Handy–Bessis bounds for the well 0.25x⁴ + 0.1x²

A particle on the whole line has H = p² + V, with V = 0.25x⁴ + 0.1x² and ħ = 2m = 1. Bound the lowest level, E₀.

Bounds, including derived ones, are rounded outwards (lower ones down, upper ones up). Widths come from the printed numbers.

The lowest state has no node, so μₜ = ∫xᵗψ dx are the moments of a positive measure. For a test function h, (H − E)h = R with
  R = −h″ + (0.25x⁴ + 0.1x² − E)h.
At E = E₀, ∫Rψ dx = 0. Taking h = xᵗ for even t gives
  0.25μₜ₊₄ + 0.1μₜ₊₂ − Eμₜ − t(t − 1)μₜ₋₂ = 0
With μ₀ = 1, in terms of E and μ₂,
  μ₄ = 4E − 0.4μ₂
  μ₆ = 8 − 1.6E + 0.16μ₂ + 4Eμ₂
  μ₈ = −3.2 + 0.64E + 16E² + 47.936μ₂ − 3.2Eμ₂
  μ₁₀ = (800 + 319840E − 8000E² − 41984μ₂ + 1200Eμ₂ + 10000E²μ₂)/625
  μ₁₂ = (5598400 − 1799680E + 24000E² + 200000E³ + 195968μ₂ + 3396800Eμ₂ − 60000E²μ₂)/3125

Their Hankel matrix must be positive. For instance,
  μ₄ − μ₂² = 4E − 0.4μ₂ − μ₂² ≥ 0
  μ₂μ₆ − μ₄² = −16E² + 8μ₂ + 1.6Eμ₂ + 4Eμ₂² ≥ 0
Where that fails, some h has R > 0, which the integral above forbids at E₀. At E = 0.6,
  h = x⁴ − 10x² + 32
  h″ = 12x² − 20
  R = 0.25x⁸ − 2.4x⁶ + 6.4x⁴ − 2.8x² + 0.8
R is positive, with minimum 0.46 at x ≈ ±0.504. As h > 0 too, the local energy E + R/h exceeds E, and E₀ > 0.6 (Barta).
At E = 0.8,
  h = x⁶ − 20x⁴ + 147x² − 370
  h″ = 30x⁴ − 240x² + 294
  R = 0.25x¹⁰ − 4.9x⁸ + 33.95x⁶ − 91.8x⁴ + 85.4x² + 2
R is positive, with minimum 2.0 at x = 0. Here h changes sign at x ≈ ±2.35. Kept only where h < 0, so that hR < 0, the test function is a trial state of energy below E, so E₀ < 0.8.
The table has the best bounds found as more moments are used, each with an exactly checked h. Diagonalization guides the search for E. The interval's width is relative to the first excitation energy, E₁ − E₀ ≈ 1.81.

moments up to | largest parity block | E₀ | width | seconds
x⁴ | 2 | ≥ −0.01 | — | 0.02
x⁶ | 2 | ≥ −0.01 | — | 0.03
x⁸ | 3 | ≥ 0.62 | — | 0.03
x¹⁰ | 3 | [0.62, 0.78] | 0.088 | 0.03
x¹² | 4 | [0.66, 0.774] | 0.063 | 0.02
x¹⁴ | 4 | [0.704, 0.774] | 0.039 | 0.03
x¹⁶ | 5 | [0.704, 0.7288] | 0.014 | 0.03
x²⁰ | 6 | [0.7234, 0.7248] | 7.7×10⁻⁴ | 0.05
x²⁴ | 7 | [0.72402, 0.72444] | 2.3×10⁻⁴ | 0.05
x²⁸ | 8 | [0.724118, 0.724137] | 1.0×10⁻⁵ | 0.06
x³² | 9 | [0.7241197, 0.7241252] | 3.0×10⁻⁶ | 0.07
x⁴⁰ | 11 | [0.72412367, 0.72412374] | 3.9×10⁻⁸ | 0.1

Any positive factor may multiply both the measure and the test function, which changes the recursion. With moments up to x¹⁰, and factors scaled to the diagonalized state's size:

factor | E₀ | width
exp(−0.2x²) | [0.686, 0.84] | 0.085
exp(−0.5x²) | [0.701, 0.736] | 0.019
exp(−x²) | [0.7194, 0.81] | 0.050

With the factor exp(−0.5x²),
  R = −h″ + 2xh′ + (0.25x⁴ − 0.9x² + 1 − E)h
  0.25μₜ₊₄ − 0.9μₜ₊₂ + [(2t + 1) − E]μₜ − t(t − 1)μₜ₋₂ = 0
At E = 0.69,
  h = x⁶ − 30x⁴ + 180x² + 1180
  h′ = 6x⁵ − 120x³ + 360x
  h″ = 30x⁴ − 360x² + 360
  R = 0.25x¹⁰ − 8.4x⁸ + 84.31x⁶ − 146.3x⁴ + 73.8x² + 5.8
R is positive, with minimum 5.8 at x = 0. Also h > 0, so E₀ > 0.69.
At E = 0.74,
  h = x⁴ − 4.15x² − 30
  h′ = 4x³ − 8.3x
  h″ = 12x² − 8.3
  R = 0.25x⁸ − 1.9375x⁶ + 4.495x⁴ − 2.679x² + 0.5
R is positive, with minimum 0.030 at x ≈ ±0.624. Here h changes sign at x ≈ ±2.82, so E₀ < 0.74.

moments up to | E₀ with this factor | width | seconds
x⁴ | ≥ 0.18 | — | 0.02
x⁶ | [0.61, 1.18] | 0.31 | 0.02
x⁸ | [0.61, 0.738] | 0.071 | 0.03
x¹⁰ | [0.701, 0.736] | 0.019 | 0.04
x¹² | [0.7230, 0.736] | 0.0072 | 0.04
x¹⁴ | [0.7230, 0.7248] | 9.9×10⁻⁴ | 0.04
x¹⁶ | [0.7236, 0.72429] | 3.8×10⁻⁴ | 0.04
x²⁰ | [0.724113, 0.724138] | 1.4×10⁻⁵ | 0.05
x²⁴ | [0.72412353, 0.7241259] | 1.3×10⁻⁶ | 0.06
x²⁸ | [0.72412353, 0.72412373] | 1.1×10⁻⁷ | 0.08

Together, these bounds put E₀ in [0.72412367, 0.72412373]. E₀ is concave in the coefficient of x⁴ in V, with slope ⟨x⁴⟩. The same method gives E₀ ≥ 0.7073202 at 0.23 and E₀ ≥ 0.7401223 at 0.27. The chords to E₀ ≤ 0.72412373 at 0.25 put ⟨x⁴⟩ in [0.799, 0.841], and diagonalization gives 0.819.

Perturbation theory about the oscillator x², whose lowest state is exp(−0.5x²), multiplies that state by 1 + h₁ + h₂ + …, with
  h₁ = (21x² − 5x⁴)/160
  h₂ = (1116x² + 813x⁴ − 430x⁶ + 75x⁸)/153600
Its partial sums, of the terms as rounded, compare with the best bounds on E₀ as follows.

order | energy term | sum | (sum − nearer bound)/(E₁ − E₀)
0 and 1 | 0.7375 | 0.73750 | 0.0074
2 | −93/6400 ≈ −0.01453 | 0.72297 | −6.4×10⁻⁴
3 | 1557/512000 ≈ 0.00304 | 0.72601 | 0.0010
4 | ≈ −0.00478 | 0.72123 | −0.0016
5 | ≈ 0.00832 | 0.72955 | 0.0030
6 | ≈ −0.01752 | 0.71203 | −0.0067

Let E* be the lowest level for odd states. With test functions x exp(−0.5x²) h,
  R = −h″ + (2x − 2x⁻¹)h′ + (0.25x⁴ − 0.9x² + 3 − E)h
  0.25μₜ₊₄ − 0.9μₜ₊₂ + [(2t + 3) − E]μₜ − t(t + 1)μₜ₋₂ = 0
  μ₄ = −12 + 4E + 3.6μ₂
  μ₆ = −19.2 + 14.4E − 15.04μ₂ + 4Eμ₂
  μ₈ = 458.88 − 172.16E + 16E² − 132.544μ₂ + 28.8Eμ₂
At E = 2.48,
  h = x⁶ − 20x⁴ + 54x² + 640
  h′ = 6x⁵ − 80x³ + 108x
  h″ = 30x⁴ − 240x² + 108
  R = 0.25x¹⁰ − 5.9x⁸ + 44.02x⁶ − 101x⁴ + 68.08x² + 8.8
R is positive, with minimum 3.2 at x ≈ ±1.30. Also h > 0, so E* > 2.48.
At E = 2.62,
  h = x⁴ − 2.2x² − 32
  h′ = 4x³ − 4.4x
  h″ = 12x² − 4.4
  R = 0.25x⁸ − 1.45x⁶ + 2.36x⁴ − 0.836x² + 1.04
R is positive, with minimum 0.73 at x ≈ ±1.65. Here h changes sign at x ≈ ±2.62, so E* < 2.62.
Moments up to x²⁸ put E* in [2.53451942, 2.53452000], and E* − E₀ in [1.81039569, 1.81039633].